The Jordan–Wigner solution of the XY model in a field on an open chain of five sites

Each site has a spin ½ with Pauli matrices X, Y, Z, and a string is a product of these. Enclose the lowest eigenvalue E₀ of
  (a) H = X₁X₂ + X₂X₃ + X₃X₄ + X₄X₅ + Y₁Y₂ + Y₂Y₃ + Y₃Y₄ + Y₄Y₅ − Z₁ − Z₂ − Z₃ − Z₄ − Z₅
  (b) H = −X₁X₂ + X₂X₃ + X₃X₄ − X₄X₅ − Y₁Y₂ − Y₂Y₃ − Y₃Y₄ − Y₄Y₅ − 3Z₁ − 2Z₂ − 2Z₃ − 2Z₄ − 3Z₅
  (c) H = −X₁X₂ − X₂X₃ − X₃X₄ − X₄X₅ − Y₁Y₂ + Y₂Y₃ + Y₃Y₄ − Y₄Y₅ − 2Z₁ − 2Z₂ − Z₃ − 2Z₄ − 2Z₅

Bounds, including intermediate ones, are rounded outwards (lower ones down, upper ones up). Percentages come from the rounded numbers as printed.

(a) Let aⱼ = Z₁⋯Zⱼ₋₁Xⱼ and bⱼ = Z₁⋯Zⱼ₋₁Yⱼ, which all anticommute and square to 1. Then X₁X₂ = ia₂b₁, X₂X₃ = ia₃b₂, X₃X₄ = ia₄b₃, X₄X₅ = ia₅b₄, Y₁Y₂ = ia₁b₂, Y₂Y₃ = ia₂b₃, Y₃Y₄ = ia₃b₄, Y₄Y₅ = ia₄b₅, Z₁ = −ia₁b₁, Z₂ = −ia₂b₂, Z₃ = −ia₃b₃, Z₄ = −ia₄b₄, Z₅ = −ia₅b₅. So H = Σ Mⱼₖ iaⱼbₖ. Rotating the a's and the b's separately makes M diagonal, so the levels are Σ ±ε over its singular values ε.

Here M = [[1, 1, 0, 0, 0], [1, 1, 1, 0, 0], [0, 1, 1, 1, 0], [0, 0, 1, 1, 1], [0, 0, 0, 1, 1]] and MMᵀ = [[2, 2, 1, 0, 0], [2, 3, 2, 1, 0], [1, 2, 3, 2, 1], [0, 1, 2, 3, 2], [0, 0, 1, 2, 2]], with characteristic polynomial x⁵ − 13x⁴ + 48x³ − 52x² + 16x = x(x − 4)(x − 1)(x² − 8x + 4). Its roots x = ε² give
  ε² = 4, so ε = 2
  ε² = 1, so ε = 1
  ε² = 0, so ε = 0
  ε² = 4 − 2√3, so 0.732 < ε < 0.733
  ε² = 4 + 2√3, so 2.732 < ε < 2.733
The lowest level is at least −0.733 − 1 − 2 − 2.733 = −6.466 and at most −6.464.

So −6.466 ≤ E₀ ≤ −6.464, and a zero mode makes it degenerate. The term-by-term bound, −13, is 101% deeper than this lower bound.

(b) Here M = [[3, −1, 0, 0, 0], [−1, 2, −1, 0, 0], [0, 1, 2, −1, 0], [0, 0, 1, 2, −1], [0, 0, 0, −1, 3]] and MMᵀ = [[10, −5, −1, 0, 0], [−5, 6, 0, −1, 0], [−1, 0, 6, 0, 1], [0, −1, 0, 6, −5], [0, 0, 1, −5, 10]], with characteristic polynomial x⁵ − 38x⁴ + 515x³ − 3006x² + 7465x − 6400 = (x² − 15x + 25)(x³ − 23x² + 145x − 256). Its roots x = ε² give
  1.74 < ε < 1.75, where x³ − 23x² + 145x − 256 goes from about −0.072 to 1.1
  2.46 < ε < 2.47, where it goes from about 0.80 to −0.37
  3.72 < ε < 3.73, where it goes from about −3.9 to 2.4
  ε² = 15/2 − 5√5/2, so 1.381 < ε < 1.382
  ε² = 15/2 + 5√5/2, so 3.618 < ε < 3.619
The lowest level is at least −1.382 − 1.75 − 2.47 − 3.619 − 3.73 = −12.951 and at most −12.919.

So −12.951 ≤ E₀ ≤ −12.919, and the gap 2ε to the next level is at least 2.762. The term-by-term bound, −20, is 54% deeper than this lower bound.

(c) Here M = [[2, −1, 0, 0, 0], [−1, 2, 1, 0, 0], [0, −1, 1, 1, 0], [0, 0, −1, 2, −1], [0, 0, 0, −1, 2]] and MMᵀ = [[5, −4, 1, 0, 0], [−4, 6, −1, −1, 0], [1, −1, 3, 1, −1], [0, −1, 1, 6, −4], [0, 0, −1, −4, 5]], with characteristic polynomial x⁵ − 25x⁴ + 210x³ − 694x² + 949x − 441 = (x − 9)(x − 1)(x³ − 15x² + 51x − 49). Its roots x = ε² give
  1.33 < ε < 1.34, where x³ − 15x² + 51x − 49 goes from about −0.19 to 0.0022
  1.6 < ε < 1.61, where it goes from about 0.033 to −0.17
  3.26 < ε < 3.27, where it goes from about −0.84 to 3.9
  ε² = 9, so ε = 3
  ε² = 1, so ε = 1
The lowest level is at least −1 − 1.34 − 1.61 − 3 − 3.27 = −10.22 and at most −10.190.

So −10.220 ≤ E₀ ≤ −10.190, and the gap 2ε to the next level is at least 2. The term-by-term bound, −17, is 66% deeper than this lower bound.